The C5–C6 π bond order in 4-chloropyridine from density matrices under an energy cap

4-Chloropyridine, C₅H₄ClN, is the planar ring N–CH–CH–C(Cl)–CH–CH, numbered 1 to 6 in that order, with Cl7 on C4. The ring atoms lie on a circle in the yz plane, with z pointing from its centre to N1 and numbers increasing from +z towards +y, and outside bonds are radial. Its bonds, and their symmetric copies, are N1–C2 = 1.33, C2–C3 = 1.40, C3–C4 = 1.40, C4–Cl7 = 1.74 and C–H = 1.09 Å. Ĥ is the Coulomb Hamiltonian of 8 π electrons (50 more are frozen) in 7 orbitals: π₁² π₂² π₃² π₄² of Hartree–Fock (RHF) in cc-pVDZ, and the 3 virtual π combinations closest to the STO-3G space. Its rounded integrals define a finite-basis problem, not the continuum one. Energies are in mEh, with totals counted from E(RHF) = −705.631 Eh. The Fock levels are π₁ −567 (20% on C4), π₂ −499 (61% on Cl7), π₃ −373 (25% on C4), π₄ −360 (26% each on C3 and C5), π₅ 194 (35% on C4), π₆ 211 (26% each on C2 and C6) and π₇ 430. Percentages are uncertified weights of orbitals on atoms and, below, of vectors in excitations i → a of the RHF determinant (only the largest are listed).

ψ is the lowest of 260 ¹A₁ states (in C₂v), and A is the C5–C6 π bond order, ½(u†v + v†u) summed over spin, for their atomic p_x orbitals u and v, averaged over its C₂v images. Operators are projected on these states. Atomic orbitals are the valence STO-3G functions, projected on the active orbitals and Löwdin-orthogonalized. Enclose ⟨A⟩ in ψ by semidefinite programs over the 365 elements of the one- and two-electron density matrices, given the electron number N, the spin S and an upper bound U on the energy. Bounds are rounded outwards. Widths are taken from the printed bounds; other table entries, intermediate steps and diagnostics use unrounded values.

The one-electron matrix of A has the rounded eigenvalues −0.25 (×2), 0 (×3), 0.25 (×2). Filling the unrounded ones from either end with 4 pairs gives A₋ = −1 ≤ A ≤ A₊ = 1. Shell by shell, RHF gives 2×0.1245 (π₁) + 2×0.0111 (π₂) − 2×0.0535 (π₃) + 2×0.2497 (π₄) ≈ 0.664. Every state has ⟨O†O⟩ ≥ 0 for O ~ aa (D), a†a† (Q) and a†a (G), and ⟨O†O + OO†⟩ ≥ 0 for aaa (T1) and a†aa (T2). For O ~ a†a that keep its spin and spatial symmetry, the eigenstate ψ also obeys 11 Brillouin equations ⟨[Ĥ, O]⟩ = 0 (B) and, being the lowest, stability, ⟨[O†, [Ĥ, O]]⟩ ≥ 0 (St). So ⟨A⟩ lies between the extremes of A over all density matrices that pass these tests and have ⟨Ĥ⟩ ≤ U; no gap is needed. With U = −71.06, from full CI, verified dual solutions give these intervals, whose widths are in units of 0.0373, the distance from RHF's 0.6637 to the uncertified true 0.6264:
conditions | largest block | seconds | energy ≥ | ⟨A⟩ | width
D and occupations ≤ 2 | 18 | 0.30 | −1981 | [A₋, A₊] | 54
DQ | 18 | 0.58 | −328 | [−0.19, 0.86] | 28
DQG | 29 | 1.2 | −83 | [0.52, 0.71] | 5.1
DQG + B | 29 | 1.1 | −83 | [0.54, 0.68] | 3.8
DQG + T1 + T2 | 185 | 24 | −71.45 | [0.609, 0.643] | 0.91
DQG + T1 + T2 + B | 185 | 26 | −71.45 | [0.614, 0.637] | 0.62

B removes 26% of the DQG width. It cannot raise the energy bound, since the relaxed set is closed under orbital rotations. T1 and T2 take the distance from that bound to U from 11.94 to 0.39, for which a square-root law predicts a width of 0.19×√(0.39/11.94) ≈ 0.034; it is 0.034. Keeping occupations between 0 and 2, DQG + B gives [0.53, 0.69] without D, [0.53, 0.69] without Q and [−0.18, 0.83] without G.

On states of this N and S, with the squares O†O sorted by O's spin, the DQG certificates read, with rounded multipliers, A − 0.52 ⪰ 0.00425(U − Ĥ) + squares, whose mean in ψ includes 37% from singlet G, 25% from triplet G and 17% from singlet D; and 0.71 − A ⪰ 0.00349(U − Ĥ) + squares, whose mean in ψ includes 30% from triplet G, 25% from singlet G and 16% from triplet Q. DQG's extreme one-electron density matrices (uncertified) differ most in:
element | of A | at the minimum | in ψ | at the maximum
π₁–π₅ | 0.105 | −0.088 | 0.008 | 0.129
π₃–π₇ | 0.105 | −0.099 | −0.001 | 0.117
π₆ | −0.25 | 0.164 | 0.080 | 0.049
π₂–π₅ | 0.046 | −0.046 | 0.007 | 0.068
The minimum has |⟨[Ĥ, O]⟩| = 95 for the rotation of π₃ into π₇, and a violated doublet T2 condition, led by a†(π₇) a(π₇) a(π₄). The maximum has |⟨[Ĥ, O]⟩| = 110 for the rotation of π₁ into π₅, and a violated doublet T2 condition, led by a†(π₆) a(π₇) a(π₄).

Looser caps give these intervals, beside the extremes over genuine states under the same cap:
cap U | all ¹A₁ states (uncertified) | DQG | DQG + B | DQG + B + St
none | – | [A₋, A₊] | [−1.00, 1.00] | [−0.10, 0.93]
0 (RHF) | [0.36, 0.83] | [0.33, 0.84] | [0.37, 0.77] | [0.37, 0.77]
−66.5 (CISD) | [0.57, 0.68] | [0.50, 0.73] | [0.53, 0.69] | [0.53, 0.69]
−71.06 (full CI) | [0.6241, 0.6287] | [0.52, 0.71] | [0.54, 0.68] | [0.54, 0.68]

With no cap, B and St leave 52% of DQG's interval, and B alone 100%. The RHF value, 0.6637, is first excluded by DQG + T1 + T2, and DQG + T1 + T2 + B proves that correlation in this space lowers ⟨A⟩ by 0.026 to 0.050.